Magnetization steps of spins 1/2 on a 10-site fragment of the face-centred cubic lattice

All 10 sites have spin s = 1/2. H = Σ J Sᵢ·Sⱼ over 13 bonds:
J = 1 on 1–2, 1–3, 1–4, 2–4, 2–7, 2–9, 3–4, 3–8, 3–10, 4–5, 4–6, 7–9, 8–10
Bound the lowest energy E(S) of each total spin. With M the total Sᶻ, which M are provably the ground state's in H − hM?

Bounds on E(S) are rounded outwards (lower ones down, upper ones up), and the largest ε is rounded up. Gaps, steps and percentages come from the printed numbers.

The polarized state has E(5) = 13×0.25 = 3.25. A magnon Σ uᵢS⁻ᵢ lowers this by ε if εuᵢ = Σⱼ J sⱼ(uᵢ − uⱼ). Here Σⱼ J sⱼ is 1.5 on {1}, 2 on {2,3}, 2.5 on {4}, 0.5 on {5,6} and 1 on {7,8,9,10}, which leads to ε(ε − 1/2)(ε − 1)(ε − 3/2)²(ε − 5/2)(ε² − (5/2)ε + 1/2)(ε² − (7/2)ε + 1) = 0. The largest ε is the top root of ε² − (7/2)ε + 1, just under 3.1862. Magnons are bosons whose hard cores and SᶻSᶻ repulsion (J > 0) only raise the energy, so E(5 − k) ≥ 3.25 − 3.1862k, and ε is the saturation field.

For S = 3, split H − 2M into solvable pieces, whose minima add up to a lower bound. S(A) sums the spins on the sites A, and a ⊗ b → c gives the sizes of two spins and of their sum. M′ is a piece's own M:
  (1/3) S₇·S₉ − (1/3)M′ is least at 1/2 ⊗ 1/2 → 0: (1/3)×(−3/4) − (1/3)×0 = −1/4; likewise S₈·S₁₀
  (1/3) S₂·S(1,7,9) − (2/3)M′ is least at 1/2 ⊗ 3/2 → 1: (1/3)×(−5/4) − (2/3)×1 = −13/12; likewise S₃·S(1,8,10)
  (1/3) S₄·S(2,3) is least at 1/2 ⊗ 1 → 1/2: (1/3)×(−1) = −1/3
  (8/9) S₄·S(5,6) − (4/3)M′ is least at 1/2 ⊗ 1 → 1/2: (8/9)×(−1) − (4/3)×(1/2) = −14/9
  (1/9) S₄·S(1,5,6) − (2/9)M′ is least at 1/2 ⊗ 3/2 → 1: (1/9)×(−5/4) − (2/9)×1 = −13/36
  (2/9) S(1,2,4)² − (1/9)M′ is least at spin 1/2: (2/9)×(3/4) − (1/9)×(1/2) = 1/9; likewise S(1,3,4)²
  (1/3) S(2,7,9)² − M′ is least at spin 1/2: (1/3)×(3/4) − 1×(1/2) = −1/4; likewise S(3,8,10)²
  (2/9) S(1,4)·S(2,3) − (2/9)M′ is least at 1 ⊗ 1 → 0: (2/9)×(−2) − (2/9)×0 = −4/9
Bonds in several pieces get their full J: 4/9 + 1/3 + 2/9 = 1 on 1–2, 2–4; 2×4/9 + 1/9 = 1 on 1–4; 2/3 + 1/3 = 1 on 2–7, 7–9; 8/9 + 1/9 = 1 on 4–5 (and bonds equivalent by symmetry). The pieces' fields total 2×2/3 + 2×2/9 + 2×1/9 = 2 on 1; 1 + 2/3 + 2/9 + 1/9 = 2 on 2, 3; 4/3 + 2×2/9 + 2×1/9 = 2 on 4; 4/3 + 2/9 = 14/9 on 5, 6; 1 + 2/3 + 1/3 = 2 on 7, 8, 9, 10. The field missing on single spins costs at most 2×(4/9)×(1/2) = 4/9. Subtract the squares' s(s+1) terms, 5/2. The sum is −2×1/4 − 2×13/12 − 1/3 − 14/9 − 13/36 + 2×1/9 − 2×1/4 − 4/9 − 4/9 − 5/2 = −103/12, so at M = S, E(S) ≥ −103/12 + 2S.

A moment bound minimizes ⟨H⟩ requiring only ⟨O†O⟩ ≥ 0 for spin polynomials O of a given degree (at degree 3, scalars and vectors on connected sites), and that S² acts as S(S+1) in the moments used. From degree 2 it also uses two facts about a sector's lowest state: ⟨[H, Sᵢ·Sⱼ×Sₖ]⟩ = 0, and ⟨[O, [H, O]]⟩ ≥ 0 for O = Σ c Sᵢ·Sⱼ. At S = 3 the sizes are 15 (<0.1 s), 124 (0.1 s) and 195 (0.2 s) moments. Certified bounds on E(S), with the pieces retuned for each S:
S | multiplets | magnons ≥ | pieces ≥ | degree 1 ≥ | degree 2 ≥ | degree 3 ≥ | trial ≤
4 | 9 | 0.063 | −0.250 | −4.063 | 0.063 | 0.063 | 0.064
3 | 35 | −3.123 | −2.584 | −5.029 | −1.988 | −1.962 | −1.961
2 | 75 | −6.309 | −3.965 | −5.635 | −3.138 | −3.070 | −3.063
1 | 90 | −9.495 | −4.000 | −5.931 | −3.751 | −3.751 | −3.749
0 | 42 | −12.681 | −4.000 | −6.001 | −3.547 | −3.526 | −3.525

Relative to the spectrum's width, about 3.25 + 3.749 = 6.999, the worst gaps to the trial energies are 131% for magnons (at S = 0), 13% for pieces (at S = 2), 59% for degree 1 (at S = 4), 1.1% for degree 2 (at S = 2) and 0.10% for degree 3 (at S = 2).

M = S is lowest wherever its trial energy − hS is below the lower bound − hS′ of every other spin S′. That proves these steps below saturation:
  M = 1 between h = 0 and −3.07 + 3.749 = 0.679
  M = 2 between h = −3.063 + 3.751 = 0.688 and −1.962 + 3.063 = 1.101
  M = 3 between h = −1.961 + 3.07 = 1.109 and 0.063 + 1.961 = 2.024
  M = 4 between h = 0.064 + 1.962 = 2.026 and 3.25 − 0.064 = 3.186
The widest of these, at 4/5 of the full M, spans 36% of the saturation field. With the upper and lower bounds swapped, the same test shows that S = 0 is never lowest at any h ≥ 0.